Dicke model of 10 qubits

N = 10 qubits with Pauli matrices X, Y, Z couple to an untruncated mode through q = a + a† and y = ΣXᵢ/√N. In units of a's quantum,
H = a†a + 0.25ΣZᵢ + 0.5qy.
Enclose the ground energy E over all spin sectors, and ⟨q²⟩.

Bounds are rounded outwards (lower ones down, upper ones up), and product states' energies are rounded up. Gaps come from the printed numbers.

With |A|² = A†A, a†a = |a − a†|²/4 + q²/4 − 1/2, so the commuting coordinates x = (q, y) have the potential xᵀKx/4, with K = [1, 1; 1, 0]. The qubits' splitting is Δ = 0.5. If their total spin were an oscillator (Holstein–Primakoff), the squared frequencies would be the eigenvalues of diag(1, 0.5)(K + diag(0, 0.5)), so z² − 1.25z − 0.25 = 0 and z ≈ −0.175, 1.43. A negative root means that ⟨X⟩ = 0 is unstable at large N, so there is no estimate. A product state with ⟨X⟩ = 0.866, and each mode in its best Gaussian state, gives E ≤ −3.1249. Ritz's method on 891 permutation-symmetric states about ⟨X⟩ = 0 gives E ≤ −3.1666, a gain of C ≈ 0.0417.

From below, subtract |A|²/4 for one operator A on each mode and each qubit, as if the ground state were a Gaussian in x.
For a: A = (a − a†) + 0.956q + 0.945y. Its commutator leaves (0.956 − 1)/2 = −0.022.
For a qubit: A = −icY + 1.001(X − y/√10) + (0.29q + 0.329y)/√10. Its own X has the weight 1.001 + (0.329 − 1.001)/10 = 0.9338, so c = 0.5/0.9338 ≈ 0.53545 makes the commutator supply 0.25Z. In the sum over the group, Σ(X − y/√N)² = N − y² and its cross terms cancel, so the group costs 10(c² + 1.001²)/4 ≤ 3.2218.
Let W's rows be the linear forms in x that end each A. What is left of K is
K + diag(0, 1.001²) − WᵀW = [0.001964, 0.00117; 0.00117, 0.000735].
That is positive semidefinite, with the nonzero pivots 0.0020, 3.8e-5, so E ≥ −0.022 − 3.2218 = −3.2438.

With more digits, and with parts of W left out:
restriction | lower bound | gap/C | time
no x in the mode's A (adiabatic) | −3.626 | 11 | 9 ms
W diagonal | −3.733 | 14 | 9 ms
no q in the qubits' A | −3.268 | 2.4 | 9 ms
no y in the mode's A | −3.593 | 10 | 9 ms
no restriction | −3.2427 | 1.8 | 9 ms

Re-optimized squares give H + 0.05q² ≥ −2.9219 and H − 0.05q² ≥ −3.7749. Subtracting E ≤ −3.1666 and dividing shows 4.894 ≤ ⟨q²⟩ ≤ 12.166 in the ground state, where a's vacuum has 1.

With one thing changed, and C taken afresh in each row:
change | product state's ⟨X⟩ | its energy | oscillator estimate | E | gap/C
mode–qubit couplings × 0.25 | 0 | −2.5000000 | −2.5108427 | [−2.5108060, −2.5107994] | 6.1e-4
× 0.5 | 0 | −2.50000 | −2.55052 | [−2.54940, −2.54914] | 0.0053
× 0.75 | 0.458 | −2.517 | unstable | [−2.668, −2.656] | 0.086
× 1.5 | 0.975 | −5.9027 | unstable | [−5.9622, −5.9120] | 5.4
× 2 | 0.992 | −10.1562 | unstable | [−10.1911, −10.1595] | 9.6
each N × 4 | 0.866 | −12.499 | unstable | [−12.612, −12.535] | 2.1
each N × 20 | 0.866 | −62.499 | unstable | [−62.611, −62.534] | 2.2